One electron in BeH₃⁶⁺, with neighbouring nuclei 0.5 bohr apart

Nuclei of charges 4, 1, 1 and 1 are fixed with the last three 0.5 bohr from the first, along x, −x and y. In atomic units and in the continuum, an electron has h = −∇²/2 − Σ Zₖ/rₖ. Bound its lowest level E.

Final and intermediate bounds are rounded outwards (lower ones down, upper ones up), with their coefficients and those of P rounded in the safe direction and distances between nuclei down. Gaps come from the printed bounds.

1. The united atom. With kinetic shares 4/7, 1/7, 1/7, 1/7, h is an average of atoms of charge 7, so E ≥ −7²/2 = −24.5.

2. One function on each nucleus. With K = (κ² − ∇²)/2, each 1/rₖ is K/κ on e^(−κrₖ) and at most K/(2κ) on its K-orthogonal complement (Coulomb Sturmians). In K's inner product their normalized overlap is S = (1 + κd)e^(−κd) at distance d. So h's nth level is at least −κ²/2 if Σ Zₖ + λₙ ≤ 2κ, where λₙ is the nth largest eigenvalue of SₖₗZₗ.
At κ = 5.63, S is at most 0.2286 (d = 0.5), 0.0930 (d = 0.5√2) and 0.0238 (d = 1), and λ₁ is at most the largest row sum with the weights 1, 0.3, 0.3, 0.3:
nucleus 1: 4 + 0.9·0.2286 ≤ 4.206
nuclei 2 and 3: 1 + (4·0.2286 + 0.3·0.0930 + 0.3·0.0238)/0.3 ≤ 4.165
nucleus 4: 1 + (4·0.2286 + 0.6·0.0930)/0.3 = 4.234
As 7 + 4.234 ≤ 2·5.63, E ≥ −5.63²/2 ≥ −15.85.

3. Sharing between pairs of nuclei. Take a charge 1 from each end of 1–2, 1–3 and a charge 1 from each end of 1–4, and share the kinetic energy in proportion to charge. That makes h an average of diatomics h′ with charges 7/2 and 7/2, and of atoms of charge 7 with weight 1/7. Let R be a diatomic's length, and r₁ and r₂ the distances to its ends. Put ξ = (r₁ + r₂)/R, η = (r₂ − r₁)/R, x = η² and ψ = (ξ + c)^σ·e^(−pξ)P(x), with σ = 7R/(2p) − 1. Then h′ψ/ψ + 2p²/R² = (GP/P − f)/(2r₁r₂), where y = 1/(ξ + c),
f = σ[2pc + σ + 1 − 2(p(c² − 1) + cσ)y + (σ − 1)(c² − 1)y²] and GP = (1 − x)(p²P − 2P′ − 4xP″) + 4xP′.
By Barta's inequality, P > 0 and GP ≥ P·max f prove that h′ is at least −2p²/R². P comes from the power series, and a polynomial is nonnegative on [0, 1] if its coefficients' running sums are.
R = 0.5, p = 1.35: σ = 3.5/2.7 − 1 ≈ 0.29630, and c = 0.9 gives f ≤ 1.105 − 0.006y + 0.040y² ≤ 1.113 for 0 < y ≤ 1/1.9. P = 1 + 0.35x + 0.04x² has GP − 1.113P = 0.0095 + 0.045825x + 0.190505x² − 0.0729x³, with running sums 0.0095, 0.055325, 0.24583, 0.17293. So h′ ≥ −2·1.35²/0.5² ≥ −14.58.
R = 0.5, p = 1.35: σ = 3.5/2.7 − 1 ≈ 0.29630, and c = 0.9 gives f ≤ 1.105 − 0.006y + 0.040y² ≤ 1.113 for 0 < y ≤ 1/1.9. P = 1 + 0.35x + 0.04x² has GP − 1.113P = 0.0095 + 0.045825x + 0.190505x² − 0.0729x³, with running sums 0.0095, 0.055325, 0.24583, 0.17293. So h′ ≥ −2·1.35²/0.5² ≥ −14.58.
Hence E ≥ −(1/7)(49/2) − (4/7)·14.58 − (2/7)·14.58 = −5599/350 ≥ −16.00.

4. A trial state. Put e^(−s) at nucleus 1, with s = 4.2r. Its kinetic energy is (1/2)·4.2², and its potential is 4.2·v(s), with v = 1/s − (1/s + 1)e^(−2s).
Charge 4 at the centre: v = 1.
Charge 3 at distance 0.5: s = 2.1 and v ≥ 0.45405.
So E ≤ (1/2)·4.2² − 4.2·(4 + 3·0.45405) ≤ −13.70.

Result: −15.85 ≤ E ≤ −13.70. Relative to the trial state's total binding, 13.70, the gaps are 78.8% (united atom), 15.7% (Sturmians) and 16.8% (pairs of nuclei). A Gaussian basis gives −13.81 (uncertified), 2.04 above the lower bound and 0.11 below the upper. The nuclei repel by 12/0.5 + 2/(0.5√2) + 1 ≥ 27.82, so the total is at least 11.97, above the −8 of separated nuclei.

Second case. Nuclei of charges 4, 1, 1 and 1 are fixed with the last three 1.2 bohr from the first, along x, −x and y.

1. The united atom. As in the last case.

2. One function on each nucleus.
At κ = 5.51, S is at most 0.0103 (d = 1.2), 0.0009 (d = 1.2√2) and 0.0001 (d = 2.4), and λ₁ is at most the largest row sum with the weights 1, 0.014, 0.014, 0.014:
nucleus 1: 4 + 0.042·0.0103 ≤ 4.001
nuclei 2 and 3: 1 + (4·0.0103 + 0.014·0.0009 + 0.014·0.0001)/0.014 ≤ 3.944
nucleus 4: 1 + (4·0.0103 + 0.028·0.0009)/0.014 ≤ 3.945
As 7 + 4.001 ≤ 2·5.51, E ≥ −5.51²/2 ≥ −15.19.

3. A ball around each nucleus. For any vector field F, −∇² ≥ div F − F². Take F outward, of size Z(1 − x²) with x = r/a, in disjoint balls of radius a, and zero outside. In a ball that leaves the potential −W, with W ≤ Z²(1 − x²)²/2 + 2Zx/a + Σ Zₖ/(dₖ − ax), summed over the other nuclei at distances dₖ. That sum is convex, so it lies below its chord. The resulting quartic is convex for x ≥ 0.6, and below that x² − x⁴/2 ≥ 0.82x². Outside the balls the attraction is harmonic, so it peaks on a surface, where it's below W. Hence E ≥ −max W.
Nucleus 1, a = 0.72: the chord runs from 3/1.2 = 2.5 to 3/0.48 = 6.25, so
W ≤ 10.5 + 14.87x − 16x² + 8x⁴ ≤ max(10.5 + 14.87²/(4·13.12), 17.37) = 17.37.
Nuclei 2 and 3, a = 0.48: the chord runs from 4/1.2 + 1/1.697 + 1/2.4 ≤ 4.340 to 4/0.72 + 1/1.217 + 1/1.92 ≤ 6.899, so
W ≤ 4.84 + 6.726x − x² + x⁴/2 ≤ max(4.84 + 0.6·6.726 − 0.36·0.82, 11.066) ≤ 11.07.
Nucleus 4, a = 0.48: the chord runs from 4/1.2 + 2/1.697 ≤ 4.512 to 4/0.72 + 2/1.217 ≤ 7.199, so
W ≤ 5.012 + 6.854x − x² + x⁴/2 ≤ max(5.012 + 0.6·6.854 − 0.36·0.82, 11.366) ≤ 11.37.
So E ≥ −17.37.

4. A trial state. Put e^(−s) at nucleus 1, with s = 4r. Its kinetic energy is (1/2)·4², and its potential is 4·v(s), with v = 1/s − (1/s + 1)e^(−2s).
Charge 4 at the centre: v = 1.
Charge 3 at distance 1.2: s = 4.8 and v ≥ 0.20825.
So E ≤ (1/2)·4² − 4·(4 + 3·0.20825) ≤ −10.49.

Result: −15.19 ≤ E ≤ −10.49. Relative to the trial state's total binding, 10.49, the gaps are 134% (united atom), 44.8% (Sturmians) and 65.6% (balls). The nuclei repel by 12/1.2 + 2/(1.2√2) + 1/2.4 ≥ 11.59, so the total is at least −3.6, above the −8 of separated nuclei.

Third case. Nuclei of charges 4, 1, 1 and 1 are fixed with the last three 3 bohr from the first, along x, −x and y.

1. The united atom. As in the last case.

2. A ball around each nucleus.
Nucleus 1, a = 1.8: the chord runs from 3/3 = 1 to 3/1.2 = 2.5, so
W ≤ 9 + 5.945x − 16x² + 8x⁴ ≤ max(9 + 5.945²/(4·13.12), 6.945) ≤ 9.674.
Nuclei 2 and 3, a = 1.2: the chord runs from 4/3 + 1/4.242 + 1/6 ≤ 1.736 to 4/1.8 + 1/3.042 + 1/4.8 ≤ 2.760, so
W ≤ 2.236 + 2.691x − x² + x⁴/2 ≤ max(2.236 + 0.6·2.691 − 0.36·0.82, 4.427) = 4.427.
Nucleus 4, a = 1.2: the chord runs from 4/3 + 2/4.242 ≤ 1.805 to 4/1.8 + 2/3.042 ≤ 2.880, so
W ≤ 2.305 + 2.742x − x² + x⁴/2 ≤ max(2.305 + 0.6·2.742 − 0.36·0.82, 4.547) = 4.547.
So E ≥ −9.674.

3. A trial state. Put e^(−s) at nucleus 1, with s = 4r. Its kinetic energy is (1/2)·4², and its potential is 4·v(s), with v = 1/s − (1/s + 1)e^(−2s).
Charge 4 at the centre: v = 1.
Charge 3 at distance 3: s = 12 and v ≥ 0.083333.
So E ≤ (1/2)·4² − 4·(4 + 3·0.083333) ≤ −8.999.

Result: −9.674 ≤ E ≤ −8.999. Relative to the trial state's total binding, 8.999, the gaps are 172% (united atom) and 7.5% (balls). The nuclei repel by 12/3 + 2/(3√2) + 1/6 ≥ 4.638, so the total is at least −5.036, above the −8 of separated nuclei.